Bounds on the charge gap of a 12-site piece of the triangular lattice in the Hubbard model

The sites, with one orbital each, lie on a triangular grid:

         1
       2   3   4
 5   6       7   8   9
      10  11      12

The 16 nearest-neighbour bonds are 1–2–3–4, 5–6, 7–8–9, 10–11, 1–3, 2–6, 3–7, 4–7, 4–8, 6–10, 7–11, 8–12 and 9–12. The Hamiltonian is H = −t Σ hᵢⱼ + Σ εᵢnᵢ + U Σ nᵢ↑nᵢ↓, where hᵢⱼ = Σσ (c†ᵢσ cⱼσ + h.c.) hops along a bond. Here t = 1 and U = 4, so energies are in units of t. The site energy εᵢ is 1 on site 10, and 0 elsewhere.

E(N) is the lowest energy of this finite lattice model with N electrons and any spin. We bound Δ = E(13) + E(11) − 2E(12).

Bounds are rounded outwards (lower ones down, upper ones up). Differences and percentages come from the printed numbers.

The one-electron levels are −3.106, −2.153, −1.428, −1.221, −0.410, 0.481, 1 (three times), 1.492, 1.924 and 2.421, so 12 free electrons close a shell below a gap of 0.519.

energy | N = 11 | N = 12 | N = 13 | second difference
free electrons | −16.155 | −15.674 | −14.674 | 0.519
least interaction energy | 0 | 0 | 4 | 4
best determinant found (upper bounds) | −7.091 | −5.182 | −2.427 | 0.846
Lanczos vector (upper bounds) | −8.696 | −6.499 | −3.593 | 0.709

The Lanczos vectors have spins 1/2, 0 and 1/2. To prove Δ > 0, lower bounds on E(11) and E(13) must add up to more than 2×(−6.499) = −12.998. For each N we minimize ⟨H⟩ over moments for which ⟨A†B⟩ is a positive semidefinite matrix and ⟨A†(Σnᵢ − N)⟩ = 0, averaging over the symmetry (9↔12), and verify the dual solution in interval arithmetic. For N = 11 and 13 every multiplet has a member with total Sᶻ = ½, so that is fixed too. Rung 0 draws A and B from 1, cᵢσ, nᵢ, nᵢ↑nᵢ↓, cᵢ↑cᵢ↓ and the spins Sᵢ, and each later rung adds a family, all together with adjoints, spin-rotated images and i ↔ j.

rung | added | most moments | seconds | E(11) ≥ | E(12) ≥ | E(13) ≥ | Δ ≥ | Δ ≤
0 | – | 758 | 0.8 | −15.724 | −14.690 | −10.507 | −13.233 | 17.091
1 | nᵢ↓cᵢ↑ on the 12 sites | 1092 | 1.9 | −10.218 | −8.536 | −5.589 | −2.809 | 4.783
2 | Sᶻᵢcⱼ↑ + S⁻ᵢcⱼ↓ on the 16 bonds | 2929 | 27 | −9.258 | −7.193 | −4.384 | −0.644 | 2.097

No rung decides the sign of Δ, which the trial states put at 0.709. The last brackets on the three energies are 0.562, 0.694 and 0.791 wide, which makes that on Δ 2.741 wide, or 387% of the trial states' |Δ|.

Rung 2 gives these bounds when it is told less about the sector.

rung 2 with | E(11) ≥ | E(12) ≥ | E(13) ≥ | Δ ≥ | Δ ≤
no condition on Sᶻ | −9.300 | −7.193 | −4.397 | −0.699 | 2.097
only ⟨Σnᵢ⟩ = N | −9.300 | −7.193 | −4.397 | −0.699 | 2.097

These are some of the last rung's uncertified moments, with the symmetry-averaged trial states' in brackets.

moment | N = 11 | N = 12 | N = 13
⟨n₁⟩ | 0.922 (0.901) | 0.999 (0.983) | 1.088 (1.102)
⟨n₂⟩ | 0.913 (0.942) | 0.990 (0.945) | 1.081 (1.097)
⟨n₃⟩ | 0.871 (0.897) | 0.989 (1.004) | 1.073 (0.993)
⟨n₄⟩ | 0.884 (0.857) | 1.006 (1.066) | 1.121 (1.147)
⟨n₅⟩ | 0.998 (1.008) | 1.021 (1.013) | 1.076 (1.051)
⟨n₆⟩ | 0.999 (1.024) | 1.046 (1.028) | 1.131 (1.090)
⟨n₇⟩ | 0.871 (0.835) | 0.993 (1.053) | 1.108 (1.110)
Σ⟨nᵢ↑nᵢ↓⟩ | 0.984 (1.116) | 1.233 (1.299) | 1.843 (1.973)

Around other electron numbers, rung 2 gives:

N | E(N) ≥ | E(N) ≤ | Δ ≥ | trial Δ | Δ ≤
8 | −12.322 | −12.062 | – | – | –
9 | −11.913 | −11.629 | −0.072 | 0.549 | 1.117
10 | −11.008 | −10.647 | 0.123 | 0.969 | 1.691
11 | −9.258 | −8.696 | −0.809 | 0.246 | 1.370
12 | −7.193 | −6.499 | −0.644 | 0.709 | 2.097
13 | −4.384 | −3.593 | −1.077 | 0.340 | 1.922
14 | −1.070 | −0.347 | −1.066 | 0.361 | 1.807
15 | 2.624 | 3.260 | −0.894 | 0.382 | 1.654
16 | 6.696 | 7.249 | – | – | –